A ground-state bootstrap for a spin-½ chain with XXZ, ZXX, ZZ and Z terms

Each site n ∈ ℤ has a spin ½, with Pauli matrices Xₙ, Yₙ, Zₙ, and

H = Σₙ [−XₙXₙ₊₁Zₙ₊₂ − ZₙXₙ₊₁Xₙ₊₂ + ZₙZₙ₊₁ − 0.5 Zₙ].

Without a trial state, bound ⟨ZₙZₙ₊₁⟩ and the energy per site, e, in every translation-invariant ground state.

Bounds are rounded outwards (lower ones down, upper ones up). Widths and percentages come from the printed bounds.

A ground state is stationary and no local operator A can lower its energy, so ⟨[H, A]⟩ = 0 and ⟨A†[H, A]⟩ ≥ 0. Here

[H, Xₙ] = 2i(−0.5Yₙ + Zₙ₋₁Yₙ + YₙZₙ₊₁ − Xₙ₋₂Xₙ₋₁Yₙ − YₙXₙ₊₁Xₙ₊₂),
[H, Yₙ] = 2i(0.5Xₙ − Zₙ₋₁Xₙ − XₙZₙ₊₁ + Xₙ₋₂Xₙ₋₁Xₙ − Zₙ₋₂Xₙ₋₁Zₙ − Xₙ₋₁ZₙZₙ₊₁ − Zₙ₋₁ZₙXₙ₊₁ + XₙXₙ₊₁Xₙ₊₂ − ZₙXₙ₊₁Zₙ₊₂),
[H, Zₙ] = 2i(Zₙ₋₂Xₙ₋₁Yₙ + Xₙ₋₁YₙZₙ₊₁ + Zₙ₋₁YₙXₙ₊₁ + YₙXₙ₊₁Zₙ₊₂).

A semidefinite program over locally translation-invariant density matrices on four spins gives only ⟨ZₙZₙ₊₁⟩ ≤ 1. Each line adds one equation, or the real part of one inequality, rescaled and with its strings translated to the origin. It was picked for its gain and brevity, from up to 12 violated ones tried at that step. Its value at the previous optimum and the program's new bound follow. Any last steps that gained almost nothing are left out.
- A = 2X₁ − iY₁Z₂: ⟨9Z₁ − 20Z₁Z₂ − 8Z₁Z₃ + 14X₁X₂Z₃ + 10Z₁X₂X₃ + 8X₁X₂Z₄⟩ ≥ 8 (was −28.00), and now ⟨ZₙZₙ₊₁⟩ ≤ 0.666.
- A = X₁Y₂: ⟨X₁X₂ − Y₁Y₂ − 2Z₁Z₂ + 2X₁X₃ − 2Z₁Z₃ − 2X₁X₂Z₃ + 2Z₁Y₂Y₃ + 2X₁X₂X₃X₄ − 2X₁X₂Y₃Y₄ − 2X₁Z₂X₃Z₄⟩ = 0 (was −3.78), and now ⟨ZₙZₙ₊₁⟩ ≤ 0.585.
- A = 2X₁ + 2X₂ − iZ₁Y₂: ⟨13Z₁ − 8X₁X₂ + 16Y₁Y₂ − 36Z₁Z₂ − 8Z₁Z₃ + 18X₁X₂Z₃ − 8X₁Z₂X₃ + 22Z₁X₂X₃ + 8Z₁X₃X₄⟩ ≥ 8 (was −2.95), and now ⟨ZₙZₙ₊₁⟩ ≤ 0.491.

Starting afresh from e ≤ 2.149:
- A = 2Y₂ + iZ₁X₂: ⟨9Z₁ − 20Z₁Z₂ − 8Z₁Z₃ + 26X₁X₂Z₃ − 8Y₁Y₂Z₃ + 30Z₁X₂X₃ − 8Z₁Y₂Y₃ + 8Z₁X₃X₄⟩ ≥ 8 (was −69.11), and now e ≤ 0.315.
- A = 2X₁ − X₁Z₂ − 2iY₁Z₂: ⟨41Z₁ − 8X₁X₂ − 40Z₁Z₂ − 16Z₁Z₃ + 38X₁X₂Z₃ + 18Z₁X₂X₃ + 8Z₁Z₂Z₃ + 16X₁X₂Z₄ − 8X₁X₂Z₃Z₄ − 8Z₁X₂X₃Z₄⟩ ≥ 20 (was −25.21), and now e ≤ 0.122.
- A = X₁X₂ + Y₁Y₂: ⟨2Z₁Z₂ − 2Z₁Z₃ − 2X₁X₂Z₃ − 2Z₁X₂X₃ + X₁X₂Z₄ + Z₁X₃X₄⟩ ≤ 0 (was 2.31), and now e ≤ −0.111.
No short condition was found that clearly improves ⟨ZₙZₙ₊₁⟩ ≥ −1.

The state may be averaged over complex conjugation and over the Pauli strings that commute with H, which settles many equations. With the remaining ones that fit the window (for single strings A within it), and the inequalities of all A on k adjacent spins, the bounds are as follows. Widths are those of e, relative to the estimate |e| ≈ 1.45037 from the trial state below.

spins | k | equations | ⟨ZₙZₙ₊₁⟩ | e | width / |e| | time
3 | 1 | 0 | −1 to 0.753 | −2.258 to 0.079 | 161% | 0.06 s
4 | 2 | 2 | −1 to 0.420 | −1.718 to −0.357 | 94% | 0.1 s
5 | 3 | 10 | −1 to 0.053 | −1.557 to −0.781 | 54% | 0.7 s
6 | 3 | 46 | −1 to 0.019 | −1.5154 to −0.816 | 48% | 7 s

A matrix-product state of bond dimension 32 has ⟨ZₙZₙ₊₁⟩ = −0.4603 and proves e ≤ −1.45037. On six spins:

conditions | ⟨ZₙZₙ₊₁⟩
equations only | −1 to 0.819
equations, k = 1 | −1 to 0.470
equations, k = 2 | −1 to 0.307
equations, k = 3 | −1 to 0.019
e ≤ −1.45037 only | −0.663 to −0.222
equations, k = 3, e ≤ −1.45037 | −0.647 to −0.250

The interval from commutators, of width 1.019, is 2.3 times wider than the one from the trial energy, of width 0.441. On six spins positivity alone gives e ≥ −1.5169, and commutators raise that to −1.5154, closing about 2% of its gap to −1.45037. Without a trial state, the best bounds are −1 ≤ ⟨ZₙZₙ₊₁⟩ ≤ 0.019 and −1.5154 ≤ e ≤ −0.816. They come from the first table's row for six spins. The programs' certificates are not printed.